Bounds on an excitation energy: one O–H σ bond and one O–O σ bond of the molecule H₃NO₂ (SMILES NOO)

The molecule H₃NO₂ (SMILES NOO, with its heavy atoms numbered from the left). Bond lengths in Å: O2–O3 1.49; O3–H6 0.96. We keep 4 electrons in 4 delocalized RHF/cc-pVDZ orbitals, named by their main parts, and freeze the other 22. Filled in the mean field: 1 = σ(O3–H6) + σ(O2–O3), 2 = σ(O3–H6) − σ(O2–O3). Empty: 3 = σ*(O2–O3), 4 = σ*(O3–H6).
H = Σ h_pq E_pq + ½ Σ (pq|rs) (E_pq E_rs − δ_qr E_ps), where E_pq = a†_p↑ a_q↑ + a†_p↓ a_q↓. It is defined by these rounded integrals, in millihartree, with h_pq = h_qp and (pq|rs) = (qp|rs) = (rs|pq). Any others are small, and are set to zero.
h11 = −2971, h22 = −2427, h33 = −1799, h44 = −1574, h12 = −33, h13 = 247, h14 = −244, h23 = −194, h24 = −165, h34 = −21
(11|11) = 795, (11|22) = 605, (11|33) = 571, (11|44) = 643, (22|22) = 616, (22|33) = 604, (22|44) = 505, (33|33) = 665, (33|44) = 439, (44|44) = 660
(12|12) = 121, (13|13) = 86, (14|14) = 114, (23|23) = 164, (24|24) = 74, (34|34) = 24
(11|12) = 62, (11|13) = −115, (11|14) = 97, (11|23) = 87, (11|24) = 49, (11|34) = −20, (22|12) = −29, (22|13) = −32, (22|14) = 76, (22|23) = 13, (22|24) = 58, (22|34) = 32, (33|12) = −85, (33|13) = −33, (33|14) = 93, (33|23) = −37, (33|24) = 52, (33|34) = 36, (44|12) = 112, (44|13) = −62, (44|14) = 18, (44|23) = 108, (44|24) = 20, (44|34) = −19
(12|13) = −7, (12|14) = −10, (12|23) = 68, (12|24) = 4, (12|34) = −18, (13|14) = −46, (13|23) = −83, (13|24) = −30, (13|34) = 16, (14|23) = 24, (14|24) = 76, (14|34) = 13, (23|24) = 48, (23|34) = −8, (24|34) = 24

How far is the second singlet level above the first, and what is that state made of? Answer with proved bounds. The answer is for this Hamiltonian, not the real molecule. The exact low levels and their states were computed first, by diagonalization. No proof relies on them, but they were used to pose the problem, and help to choose where to start, which bounds to try or keep and when to stop. A ket such as |2ud0⟩ is the normalized, spin-adapted configuration with those occupations n1, n2, …, where u and d are single electrons that raise and lower the running spin by ½ (Condon–Shortley phases, creators in orbital order). Numbers are shown rounded, so 0.00 need not be exactly zero, and bounds are rounded outwards. Any number whose inputs aren't all shown comes from unrounded values, and a list of the lowest or largest may stop within a tie.

Setting up
E₁ ≤ E₂ ≤ … are the levels of H on the 20 singlet configurations of 4 electrons.
Measure energies from ⟨2200|H|2200⟩ = 2h11 + 2h22 + (11|11) + (22|22) + 4(11|22) − 2(12|12) = −2·2971 − 2·2427 + 795 + 616 + 4·605 − 2·121 = −7207. The mean field of |2200⟩, F_pq = h_pq + Σ_r n_r [(pq|rr) − ½(pr|rq)], has F11 = −1087, F22 = −722, F33 = 301 and F44 = 534, with the rest at most 1 in size.
The lowest diagonal energies:
  |2200⟩ at 0
  ⟨2ud0|H|2ud0⟩ = F33 − F22 − (22|33) + 2(23|23) = 301 + 722 − 604 + 2·164 = 747
  ⟨2u0d|H|2u0d⟩ = F44 − F22 − (22|44) + 2(24|24) = 534 + 722 − 505 + 2·74 = 899
  |u2d0⟩ at 989

A lower bound on E₃
Onsager's argument, a short sum of squares and the bootstrap with a penalty were tried first, but gave no gap wide enough to keep. Bounds on E₃, E₄, E₅ and E₆ were sought with five model spaces from a greedy search, and the one below was picked for a wide gap, favouring fewer states to follow. Another on E₃ reached β = 800 (computed), but the simpler proof is kept. Gershgorin's theorem, with positive weights w, comes from a square (w_g c_f ± w_f c_g)² in the amplitudes of each two coupled configurations. Outside a chosen model space, it puts H above the diagonal matrix G_f = H_ff − R_f/w_f, with R_f = Σ |H_fg| w_g over the others outside. If the model space has m configurations, then by min-max level m + 1 is at least the lowest row G_f.
Take |2200⟩, |2ud0⟩, |2u0d⟩, |u2d0⟩ and |20ud⟩ as the model space. To reach a target t, start at w = 1 and keep raising each weight to the first whole number above R_f/(H_ff − t).
Take the target t = 0.3 H_ff + 610, the best for the fold below of ten that were tried, each raised by bisection as far as limited weights allow. Six rows fall short, the worst needing 653/234 = 2.8 for |u20d⟩, 508/257 = 2.0 for |2020⟩ and 1036/704 = 1.5 for |uudd⟩. The weights settle at 36 for |u20d⟩; 31 for |2020⟩; 23 for |uudd⟩; 22 for |ud20⟩; 19 for |udud⟩; 17 for |02ud⟩; 15 for |0220⟩; 8 to 14 for 8 more. For example:
  |u20d⟩: 1206 − (164·13 to |u02d⟩ + 110·13 to |0202⟩ + 4776 to 10 others)/36 = 974
  |2020⟩: 1239 − (121·15 to |0220⟩ + 82·22 to |ud20⟩ + 4235 to 7 others)/31 = 986
Let i and j run over a model space, and on the span of the other configurations let H be at least a diagonal matrix with entries b_f > e. Completing the square in their amplitudes folds them into the effective Hamiltonian M_ij = H_ij − Σ_f H_if H_fj/(b_f − e) (Löwdin's partitioning). As H − e has no more negative eigenvalues than M − e, and M falls as e rises, level k is at least the lesser of e and M's k-th eigenvalue.
Fold into |2200⟩, |2ud0⟩, |2u0d⟩, |u2d0⟩ and |20ud⟩, with b_f = 0.3 H_ff + 610 and e = 770. This e is a round value near the best one, which was found numerically. The largest terms:
  |2020⟩: couplings 164, −71, −11, −96, 30; H_ff = 1239, b_f − e = 212
  |u20d⟩: couplings 1.4, 66, 40, −71, −68; H_ff = 1206, b_f − e = 202
  |ud20⟩: couplings 117, 69, −16, 117, −6; H_ff = 1702, b_f − e = 351
  |uudd⟩: couplings 94, 7.3, −31, −2.4, 195; H_ff = 1877, b_f − e = 403
  |0220⟩: couplings 86, 9.9, 0, 116, 0; H_ff = 2124, b_f − e = 477
  |02ud⟩: couplings −65, 10, 7, 13, 121; H_ff = 2039, b_f − e = 452
Then:
  M11 = 0 − 164²/212 − 117²/351 − 114²/546 − … = −274
  M22 = 747 − 71²/212 − 66²/202 − 114²/755 − … = 643
  M33 = 899 − 83²/559 − 84²/630 − 86²/665 − … = 825
  M44 = 989 − 96²/212 − 117²/351 − 116²/477 − … = 820
  M15 = 68 − 94·195/403 − 164·30/212 + 65·121/452 + … = 14
M's lower triangle:
  |2200⟩: −274
  |2ud0⟩: 21, 643
  |2u0d⟩: 42, 27, 825
  |u2d0⟩: 8, −83.6, 8, 819.8
  |20ud⟩: 14, 29, 143, −24, 1179
Its eigenvalues are −276, 606, 777, 851 and 1234. So E₃ ≥ 770.

Trial states for E₁ and E₂
The eigenvalues θ₁ ≤ θ₂ ≤ … of H in a trial space of selected configurations (Ritz values) bound the levels from above. Their unit vectors φ_k, with the largest coefficient positive, have residuals r_k = (H − θ_k)φ_k outside that space. Select |2200⟩, |2ud0⟩, |2u0d⟩, |u2d0⟩ and |20ud⟩, and follow two states. Their matrix's lower triangle:
  |2200⟩: 0
  |2ud0⟩: 0, 747
  |2u0d⟩: 1.4, 65, 899
  |u2d0⟩: 0, −81, −42, 989
  |20ud⟩: 68, −13, 119, −4, 1378
Then θ = (−3.4, 705.2) and |r|² = (89200, 30800). Here φ₁ = 1.00|2200⟩ − 0.05|20ud⟩ + …; φ₂ = 0.92|2ud0⟩ − 0.31|2u0d⟩ + 0.22|u2d0⟩ + 0.07|20ud⟩ + …. Lehmann's bound is Temple's for m states at once. If level m + 1 is at least β > θ_m, then levels 1 to m are at least the eigenvalues, in order, of the matrix L_kl = θ_k δ_kl − r_k·r_l/√((β − θ_k)(β − θ_l)). With β = 770, L11 = −3.36 − 89200/773 = −119, L22 = 705.15 − 30770/64.85 = 231 and L12 = −10200/√(773·64.85) = −46. Its eigenvalues give E₁ ≥ −125 and E₂ ≥ 236. From here, aim for a window of at most 20 on E₂ − E₁.
Large residuals:
  |2020⟩: H_ff = 1239, r₁ = 0.999·164 − 0.050·30 + 0.0013·71 − 0.0051·11 + … = 162, r₂ = −80
  |2002⟩: H_ff = 1916, r₁ = 0.999·74 + 0.050·48 − 0.0051·52 − 0.0013·34 = 76, r₂ = 44
  |ud20⟩: H_ff = 1702, r₁ = 0.999·117 + 0.050·6 − 0.0013·69 − 0.0051·16 + … = 117, r₂ = 95
  |ud02⟩: H_ff = 2155, r₁ = −0.999·107 + 0.050·60 + 0.0051·61 + 0.0013·13 + … = −104, r₂ = −41
  |u02d⟩: H_ff = 2396, r₁ = 0.87, r₂ = 0.92·78 − 0.31·83 − 0.22·48 − 0.073·11 = 35
  |0220⟩: H_ff = 2124, r₁ = 0.999·86 − 0.0013·9.9 − 0.000092·116 = 86, r₂ = 35
  |0202⟩: H_ff = 2353, r₁ = 0.999·114 + 0.0051·14 − 0.000092·18 = 114, r₂ = 0.42
  |0ud2⟩: H_ff = 3051, r₁ = −0.40, r₂ = 0.92·114 − 0.22·76 − 0.31·46 + 0.073·10 = 75
This step's goal is to bring the window on E₂ below 9.2. Steps of up to six configurations were tried, but the best of each size falls short of that. Add all but |u02d⟩ and |0202⟩, the best six of these for the windows on E₁ and E₂. Then θ = (−45.7, 674.6) and |r|² = (22200, 5120). With β = 770, L11 = −45.65 − 22170/816 = −72.8, L22 = 674.61 − 5120/95.4 = 620.9 and L12 = 906/√(816·95.4) = 3.2. Its eigenvalues give E₁ ≥ −72.9 and E₂ ≥ 620. Choosing by |r₂| gives θ = (−42.3, 678.2), |r|² = (29400, 10000), E₁ ≥ −79.2, E₂ ≥ 569.5.
Large residuals:
  |u20d⟩: H_ff = 1206, r₁ = 3.4, r₂ = 21
  |uudd⟩: H_ff = 1877, r₁ = 59, r₂ = 12
  |udud⟩: H_ff = 1729, r₁ = 4.8, r₂ = −46
  |u02d⟩: H_ff = 2396, r₁ = −2.1, r₂ = 40
  |u0d2⟩: H_ff = 2632, r₁ = 6.4, r₂ = −17
  |02ud⟩: H_ff = 2039, r₁ = −67, r₂ = 20
  |0202⟩: H_ff = 2353, r₁ = 112, r₂ = 0.13
This step's goal is to bring the window on E₂ below 9.2. Steps of fewer configurations were tried first, each size from its own list, but the set picked at each size, by its own windows on E₁ and E₂, falls short of that, though another set would have met it. Add all but |u20d⟩ and |u0d2⟩, the best five of these for the windows on E₁ and E₂. Then θ = (−54.43, 671.11) and |r|² = (2590, 797). With β = 770, L11 = −54.425 − 2585/824 = −57.56, L22 = 671.11 − 797/98.9 = 663.05 and L12 = 82.5/√(824·98.9) = 0.29. Its eigenvalues give E₁ ≥ −57.57 and E₂ ≥ 663.0. Choosing by |r₂| gives θ = (−47.86, 670.63), |r|² = (16900, 497), E₁ ≥ −68.59, E₂ ≥ 665.63.

Result
The states that were shown but not kept give E₂ ≥ 665.63 and E₂ ≤ 670.63.
E₂ lies in [665.63, 670.63] and E₁ lies in [−57.57, −54.42]. So the excitation energy, E₂ − E₁, is between 665.63 + 54.42 = 720.05 and 670.63 + 57.57 = 728.2, or in [19.59, 19.82] eV. Diagonalization gives E₂ − E₁ = 725.6 (computed).

The state of E₂
Here φ₁ = 0.98|2200⟩ − 0.12|2020⟩ − 0.07|ud20⟩ + 0.05|ud02⟩ + …; φ₂ = 0.90|2ud0⟩ + 0.29|u2d0⟩ − 0.24|2u0d⟩ + 0.16|2020⟩ + …. As E₁ ≤ −54.42 and E₃ ≥ 770, every other level is at least 98.8 from θ₂. The part of φ₂ on those levels is then at most |r| over that distance, so φ₂ is within arcsin(28.2/98.89) = 0.29 radians of the true state. Angles obey the triangle inequality, so in the true state these configurations have the weights:
  |2ud0⟩: cos²(arccos 0.897 ± 0.29), in [0.53, 0.98]
  |u2d0⟩: cos²(arccos 0.295 ± 0.29), in [0.00, 0.31]
  |2u0d⟩: cos²(arccos 0.244 ± 0.29), in [0.00, 0.27]
The bootstrap bounds an operator from below by writing it, at fixed electron number and spin, as a constant plus spin-summed squares |O|² = O†O of combinations of aa, a†a† or a†a (the P, Q and G conditions). Its certificates are checked exactly but not printed. The bootstrap of H itself was also solved along the way, and gives the unused bound E₁ ≥ −56.6, which is tighter than the −57.57 used above.